Four particles on a line with contact forces, of masses 9, 9, 3 and 1

In the 1D continuum (ħ = 1), four particles with masses 9, 9, 3 and 1 have
H = p₁²/18 + p₂²/18 + p₃²/6 + p₄²/2 − δ(x₁₂) − 3δ(x₁₃) − δ(x₁₄) − 3δ(x₂₃) − δ(x₂₄) − 3δ(x₃₄).
E is the bottom of the spectrum at zero total momentum, with no exchange symmetry imposed. Here xᵢⱼ = xᵢ − xⱼ.

Final and intermediate bounds are rounded outwards (lower ones down, upper ones up). Percentage gaps come from the printed bounds.

1. Pairs. If the momentum k is conjugate to a separation x, the lowest level of ak² − gδ(x) is −g²/(4a). A sum of such terms is at least the sum of their minima, and repulsions can be dropped. If each particle splits its kinetic energy equally among its pairs, they get a = 1/27, 2/27, 5/27, 2/27, 5/27, 2/9, and E ≥ −(1/(1/27) + 2·9/(2/27) + 2/(5/27) + 9/(2/9))/4 ≥ −80.33.

2. Local energy. The kinks of ψ = exp(−0.45(10|x₁₂| + 15|x₁₃| + 2|x₁₄| + 15|x₂₃| + 2|x₂₄| + 5|x₃₄|)) cancel every δ. With the particles in a given order, ψ decays along each gap at a rate that sums the coefficients across it. Let Q = Σ (change of rate at a particle)²/(its mass). With rates in units of 0.45, Hψ/ψ = −0.10125Q. Up to symmetry the orders are
1234: rates 27, 34, 9; Q = 27²/9 + 7²/9 + 25²/3 + 9² = 3382/9
1243: rates 27, 34, 35; Q = 27²/9 + 7²/9 + 1² + 35²/3 = 4462/9
1324: rates 27, 32, 9; Q = 27²/9 + 5²/3 + 23²/9 + 9² = 2062/9
1342: rates 27, 32, 27; Q = 27²/9 + 5²/3 + 5² + 27²/9 = 586/3
1423: rates 27, 32, 35; Q = 27²/9 + 5² + 3²/9 + 35²/3 = 1546/3
3124: rates 35, 32, 9; Q = 35²/3 + 3²/9 + 23²/9 + 9² = 4942/9
By Barta's inequality the worst order, 3124, gives E ≥ −0.10125·(4942/9) ≥ −55.60.

3. The same ψ as a trial state. An order's weight is its relative multiplicity (1 unless marked) over the product of its rates:
Σ weights = 1/8262 + 1/32130 + 1/7776 + 1/23328 + 1/30240 + 1/10080 ≤ 0.00045591,
Σ weights·Q = (3382/9)/8262 + (4462/9)/32130 + (2062/9)/7776 + (586/3)/23328 + (1546/3)/30240 + (4942/9)/10080 ≥ 0.17026,
so E ≤ −0.10125·0.17026/0.00045591 ≤ −37.81.

Result: −55.60 ≤ E ≤ −37.81. Relative to the trial state's total binding, 37.81, the gaps are 112% (equal shares) and 47.1% (local energy). Orders equivalent to 3124 hold 21.8% of ψ², and those equivalent to 1324, with the largest weight, hold 28.2%.

The same argument bounds each pair of fragments. Their largest Q add up to one of these values, each shown for one split:
234 and 1: 20²/3 + 13²/9 + 7² = 1810/9
124 and 3: 12²/9 + 8²/9 + 4² = 352/9
123 and 4: 25²/9 + 5²/9 + 30²/3 = 3350/9
34 and 12: 5²/3 + 5² + 10²/9 + 10²/9 = 500/9
24 and 13: 2²/9 + 2² + 15²/9 + 15²/3 = 940/9
So the break-up threshold is at least −0.10125·(3350/9) ≥ −37.69, and the cluster is bound by at least 0.12.

Second case. Four particles with masses 9, 9, 3 and 1 have
H = p₁²/18 + p₂²/18 + p₃²/6 + p₄²/2 − δ(x₁₂) − 2δ(x₁₃) − 2δ(x₂₃) − 3δ(x₃₄).

1. Pairs. If each particle splits its kinetic energy equally among its attractive pairs, they get a = 1/18, 1/12, 1/12, 5/9, and E ≥ −(1/(1/18) + 2·4/(1/12) + 9/(5/9))/4 = −32.55.

2. Local energy. The kinks of ψ = exp(−(9/4)(2|x₁₂| + 2|x₁₃| + 2|x₂₃| + |x₃₄|)) cancel every δ. With rates in units of 9/4, Hψ/ψ = −(81/32)Q. Up to symmetry the orders are
1234: rates 4, 4, 1; Q = 4²/9 + 3²/3 + 1² = 52/9
1243: rates 4, 4, 5; Q = 4²/9 + 1² + 5²/3 = 100/9
1324: rates 4, 5, 1; Q = 4²/9 + 1²/3 + 4²/9 + 1² = 44/9
1342: rates 4, 5, 4; Q = 4²/9 + 1²/3 + 1² + 4²/9 = 44/9
1423: rates 4, 5, 5; Q = 4²/9 + 1² + 5²/3 = 100/9
3124: rates 5, 5, 1; Q = 5²/3 + 4²/9 + 1² = 100/9
By Barta's inequality a worst order, 1243, gives E ≥ −(81/32)·(100/9) = −225/8 ≥ −28.13.

3. The same ψ as a trial state.
Σ weights = 1/16 + 1/80 + 1/20 + 1/80 + 1/100 + 1/25 = 0.1875,
Σ weights·Q = (52/9)/16 + (100/9)/80 + (44/9)/20 + (44/9)/80 + (100/9)/100 + (100/9)/25 = 49/36 ≥ 1.3611,
so E ≤ −(81/32)·1.3611/0.1875 ≤ −18.37.

Result: −28.13 ≤ E ≤ −18.37. Relative to the trial state's total binding, 18.37, the gaps are 77.2% (equal shares) and 53.1% (local energy). Orders equivalent to 1243 hold 6.7% of ψ², and those equivalent to 1234, with the largest weight, hold 33.3%.

The same argument bounds each pair of fragments. Their largest Q add up to one of these values, each shown for one split:
234 and 1: 2²/9 + 1² + 3²/3 = 40/9
124 and 3: 2²/9 + 2²/9 = 8/9
123 and 4: 4²/9 + 4²/3 = 64/9
34 and 12: 1²/3 + 1² + 2²/9 + 2²/9 = 20/9
24 and 13: 2²/9 + 2²/3 = 16/9
So the break-up threshold is at least −(81/32)·(64/9) = −18, and the cluster is bound by at least 0.37.